O(4) quantum rotors on the stacked honeycomb lattice

Each site of the infinite stacked honeycomb lattice (honeycomb layers directly above one another) has a unit vector n with 4 components, whose squared angular momentum L² has levels l(l + 2). A site has 3 in-plane bonds and 2 interlayer bonds.
H = ½ Σ L_i² − 3 Σ_in-plane n_i·n_j − 0.3 Σ_interlayer n_i·n_j.
Bound the ground-state energy per site, e.

Bounds are rounded outwards (lower ones down, upper ones up). Gaps come from the printed bounds.

Write the coupling as −4.8n·γn, where the matrix γ has 5/16 on in-plane bonds and 1/32 on interlayer bonds. Then −1 ≤ γ ≤ 1, and dropping L² gives e ≥ −4.8. Next give each bond the share |γ_ij| of its ends' kinetic energy. Its ground state is rotation invariant, and there it is |γ_ij| times the pendulum L² − 9.6 cos θ, with cos θ = n_i·n_j, which is tridiagonal on the zonal harmonics C_l, since cos θ C_l = ((l + 2)C_(l+1) + l C_(l−1))/(2l + 2). Its off-diagonal entries are negative, so putting any positive numbers in place of the C_l bounds it by the least ratio of a row's value to its C_l. Successive ratios C_l/C_(l−1) = 0.454, 0.288, 0.195, 0.139, 0.119, 1, 1, … give at least −4.365. The shares add up to ½ per site, so e ≥ −2.183.

Completing a square gives L_i² ≥ div F_i − F_i² for any tangent field F_i. For a matrix B = b(γ), let F_i be the part of (Bn)_i tangent to the sphere, and s = n_i·(Bn)_i. Then L_i² ≥ 3(B_ii − s) + s² − (Bn)_i², and s² − 3s ≥ −9/4. What is left of H is a quadratic form in unit vectors, which its extreme eigenvalue bounds, so
e ≥ (3/2) tr b − 9/8 − ½ max(b² + 9.6γ),
with the trace taken per site and the maximum over −1 ≤ γ ≤ 1. Closed walks, with steps u = 5/16 and v = 1/32, give tr γ² = 3u² + 2v² = 151/512, tr γ⁴ = 15u⁴ + 36u²v² + 6v⁴ ≈ 0.146 and tr γ⁶ = 93u⁶ + 450u⁴v² + 270u²v⁴ + 20v⁶ ≈ 0.0908, while tr γ = tr γ³ = tr γ⁵ = 0.
b = 2.68 − 1.79γ has tr b = 2.68 and b² + 9.6γ = 7.1824 + 0.0056γ + 3.2041γ² ≤ 10.393, so e ≥ −2.302.
b = 3.1 − 1.8γ − 0.79γ² has tr b ≈ 2.86701 and b² + 9.6γ = 9.61 − 1.56γ − 1.658γ² + 2.844γ³ + 0.6241γ⁴ ≤ 9.861, so e ≥ −1.755.
b = 3.12 − 1.54γ − 0.74γ² − 0.47γ³ has tr b ≈ 2.90176 and b² + 9.6γ = 9.7344 − 0.0096γ − 2.246γ² − 0.6536γ³ + 1.9952γ⁴ + 0.6956γ⁵ + 0.2209γ⁶ ≤ 9.737, so e ≥ −1.641.
The spherical model's b = √(9.6 − 9.6γ) has tr b ≥ 2.9538 by Gauss quadrature, so e ≥ −1.495, which is the spin-wave energy less 9/8.

From above, independent rotors with |ψ|² = exp(κ cos θ) have ⟨cos θ⟩ = m(κ) = I₂(κ)/I₁(κ) and energy (3/8)κm − 4.8m². At κ = 4.9, m = 0.71416 and e ≤ −1.135. If |ψ|² is the distribution of the directions of correlated Gaussian vectors, the bound is only −0.962.

The table collects the lower bounds, by the degree of b. Gaps to −1.135 are relative to the best trial state's |e|, 1.135.
method | e ≥ | gap | seconds
single bonds | −2.183 | 92% | –
degree 1 | −2.302 | 103% | 0.003
degree 2 | −1.755 | 55% | 0.005
degree 3 | −1.641 | 45% | 0.007
degree 5 | −1.534 | 35% | 0.01
degree 8 | −1.505 | 33% | 0.05
square root | −1.495 | 32% | 0.1
So −1.495 ≤ e ≤ −1.135. Second-order perturbation theory gives −(3/2 × 9 + 0.09)/12 ≈ −1.133, above a trial state. Spin waves give −4.8 + 3/2 × 2.954 ≈ −0.37, above a trial state.

With N components, the coupling scaled as N(N − 1), and the better lower bound's gap relative to the size of the upper bound:
N | factor | e ≥ (bonds) | e ≥ (square root) | e ≤ | state | gap
2 | 1/6 | −0.390 | −0.323 | −0.229 | product | 41%
3 | 1/2 | −1.116 | −0.812 | −0.606 | product | 34%
5 | 5/3 | −3.59 | −2.38 | −1.81 | product | 31%
9 | 6 | −12.62 | −7.86 | −6.50 | Gaussian | 21%
16 | 20 | −41.51 | −25.05 | −22.53 | Gaussian | 11%
32 | 248/3 | −170.24 | −100.65 | −95.41 | Gaussian | 5.5%